A sum of squares for the transverse-field Ising model on a graph of six sites and seven bonds

Each site has a spin ½ with Pauli matrices X, Y, Z, and a string is a product of these. Enclose the lowest eigenvalue E₀ of
  (a) H = −Z₁Z₂ − Z₁Z₃ − Z₂Z₃ − Z₃Z₄ − Z₄Z₅ − Z₄Z₆ − Z₅Z₆ − 4X₁ − 4X₂ − 4X₃ − 4X₄ − 4X₅ − 4X₆
  (b) H = −2Z₁Z₂ − 2Z₁Z₃ − 2Z₂Z₃ − 2Z₃Z₄ − 2Z₄Z₅ − 2Z₄Z₆ − 2Z₅Z₆ − 3X₁ − 3X₂ − 4X₃ − 4X₄ − 3X₅ − 3X₆

Bounds are rounded outwards (lower ones down, upper ones up). Unless stated otherwise, percentages come from the rounded numbers as printed.

(a) Giving each term its own lowest eigenvalue, E₀ ≥ −31. The aim is to write the energy as a constant plus squares A†A, whose means cannot be negative. H is unchanged by the site permutations (1 5 2 6)(3 4) and (1 2). Average the ground state over the group that these generate, and write ≃ between operators that then have equal means. Then H ≃ −2Z₁Z₂ − 4Z₁Z₃ − Z₃Z₄ − 16X₁ − 8X₃. In A†A, two strings with real coefficients leave a cross term only if they commute, and a relative factor i reverses that. Take
  A₁ = 8 − Z₁Z₂ − 2Z₁Z₃ − 8X₁
    A₁² = 133 − 16Z₁Z₂ − 32Z₁Z₃ − 128X₁ + 4Z₂Z₃ ≃ 133 − 16Z₁Z₂ − 28Z₁Z₃ − 128X₁
  A₂ = 2Z₃ − 9Z₄ + Z₆ + 9iY₄
    A₂†A₂ = 167 − 36Z₃Z₄ + 4Z₃Z₆ − 18Z₄Z₆ − 162X₄ ≃ 167 − 36Z₃Z₄ + 4Z₁Z₄ − 18Z₁Z₃ − 162X₃
Let W = 9A₁² + 2A₂†A₂, and compare it with the energy term by term:
operator | coefficient in W | in 72H
Z₁Z₂ | 9·(−16) = −144 | −144
Z₁Z₃ | 9·(−28) + 2·(−18) = −288 | −288
Z₃Z₄ | 2·(−36) = −72 | −72
X₁ | 9·(−128) = −1152 | −1152
X₃ | 2·(−162) = −324 | −576
Z₁Z₄ | 2·4 = 8 | 0
1 | 9·133 + 2·167 = 1531 | 0
So 72H ≃ W − 1531 − 252X₃ − 8Z₁Z₄. As ⟨W⟩ ≥ 0 and no string's mean exceeds 1 in size, E₀ ≥ (−1531 − 252 − 8)/72 = −199/8 = −24.875.

For an upper bound, take these blocks side by side (unnormalized, with Z = 1 on ↑):
  4|↑↑↑⟩ + 3|↑↑↓⟩ + 3|↑↓↑⟩ + 3|↑↓↓⟩ + 3|↓↑↑⟩ + 3|↓↑↓⟩ + 3|↓↓↑⟩ + 4|↓↓↓⟩ on sites 1, 2 and 3, with ⟨X₁⟩ = ⟨X₂⟩ = ⟨X₃⟩ = 42/43, ⟨Z₃⟩ = 0, ⟨Z₁Z₂⟩ = ⟨Z₁Z₃⟩ = ⟨Z₂Z₃⟩ = 7/43
  4|↑↑↑⟩ + 3|↑↑↓⟩ + 3|↑↓↑⟩ + 3|↑↓↓⟩ + 3|↓↑↑⟩ + 3|↓↑↓⟩ + 3|↓↓↑⟩ + 4|↓↓↓⟩ on sites 4, 5 and 6, with ⟨X₄⟩ = ⟨X₅⟩ = ⟨X₆⟩ = 42/43, ⟨Z₄⟩ = 0, ⟨Z₄Z₅⟩ = ⟨Z₄Z₆⟩ = ⟨Z₅Z₆⟩ = 7/43
A term's mean is the product of its parts' means in the blocks. This gives ⟨H⟩ = −7/43 − 7/43 − 7/43 − 7/43 − 7/43 − 7/43 − 4·(42/43) − 4·(42/43) − 4·(42/43) − 4·(42/43) − 4·(42/43) − 4·(42/43) = −1050/43 ≤ −24.4186.

Hence −24.875 ≤ E₀ ≤ −24.4186, a gap of 1.9% of the trial energy's depth below the spectrum's mean (at 0). Numerically (uncertified) E₀ ≈ −24.4870, so the lower bound has 85% of the slack. Of the unrounded lower bound's slack in the ground state, in shares rounded to add up, the squares in turn hold 31%, 16%, and the leftover terms 53%.

(b) Term by term, E₀ ≥ −34. Average as before. Then H ≃ −4Z₁Z₂ − 8Z₁Z₃ − 2Z₃Z₄ − 12X₁ − 8X₃. Take
  A₁ = 8 − 2Z₁Z₂ − 2Z₁Z₃ − 6X₁ + iZ₂Y₃ − Z₁Z₄
    A₁†A₁ = 110 − 32Z₁Z₂ − 32Z₁Z₃ − 96X₁ − 16Z₁Z₄ + 8Z₂Z₃ + 4Z₂Z₄ − 4Z₁Z₂X₃ + 4Z₃Z₄ ≃ 110 − 32Z₁Z₂ − 24Z₁Z₃ − 96X₁ − 12Z₁Z₄ − 4Z₁Z₂X₃ + 4Z₃Z₄
  A₂ = 9 − 3Z₃Z₄ − 3Z₄Z₆ − 10X₄ − 3iY₄Z₅ + Z₃Z₆
    A₂†A₂ = 209 − 60Z₃Z₄ − 60Z₄Z₆ − 180X₄ + 36Z₃Z₆ + 18Z₃X₄Z₅ + 18X₄Z₅Z₆ − 60Z₄Z₅ − 20Z₃X₄Z₆ ≃ 209 − 60Z₃Z₄ − 120Z₁Z₃ − 180X₃ + 36Z₁Z₄ − 2Z₁X₃Z₄ + 18Z₁Z₂X₃
Let W = 3A₁†A₁ + A₂†A₂:
operator | in W | in 24H
Z₁Z₂ | 3·(−32) = −96 | −96
Z₁Z₃ | 3·(−24) − 120 = −192 | −192
Z₃Z₄ | 3·4 − 60 = −48 | −48
X₁ | 3·(−96) = −288 | −288
X₃ | −180 | −192
Z₁Z₄ | 3·(−12) + 36 = 0 | 0
Z₁Z₂X₃ | 3·(−4) + 18 = 6 | 0
Z₁X₃Z₄ | −2 | 0
1 | 3·110 + 209 = 539 | 0
So 24H ≃ W − 539 − 12X₃ − 6Z₁Z₂X₃ + 2Z₁X₃Z₄. Thus E₀ ≥ (−539 − 12 − 6 − 2)/24 = −559/24 ≥ −23.2917.

For an upper bound, take these blocks side by side:
  2|↑↑↑⟩ + |↑↑↓⟩ + |↑↓↑⟩ + |↑↓↓⟩ + |↓↑↑⟩ + |↓↑↓⟩ + |↓↓↑⟩ + 2|↓↓↓⟩ on sites 1, 2 and 3, with ⟨X₁⟩ = ⟨X₂⟩ = ⟨X₃⟩ = 6/7, ⟨Z₃⟩ = 0, ⟨Z₁Z₂⟩ = ⟨Z₁Z₃⟩ = ⟨Z₂Z₃⟩ = 3/7
  2|↑↑↑⟩ + |↑↑↓⟩ + |↑↓↑⟩ + |↑↓↓⟩ + |↓↑↑⟩ + |↓↑↓⟩ + |↓↓↑⟩ + 2|↓↓↓⟩ on sites 4, 5 and 6, with ⟨X₄⟩ = ⟨X₅⟩ = ⟨X₆⟩ = 6/7, ⟨Z₄⟩ = 0, ⟨Z₄Z₅⟩ = ⟨Z₄Z₆⟩ = ⟨Z₅Z₆⟩ = 3/7
This gives ⟨H⟩ = −2·(3/7) − 2·(3/7) − 2·(3/7) − 2·(3/7) − 2·(3/7) − 2·(3/7) − 3·(6/7) − 3·(6/7) − 4·(6/7) − 4·(6/7) − 3·(6/7) − 3·(6/7) = −156/7 ≤ −22.2857.

Hence −23.2917 ≤ E₀ ≤ −22.2857, a gap of 4.5% of the trial energy's depth below the spectrum's mean (at 0). Numerically E₀ ≈ −22.6378, so the lower bound has 65% of the slack. The squares hold 31%, 15%, and the leftover terms 54%.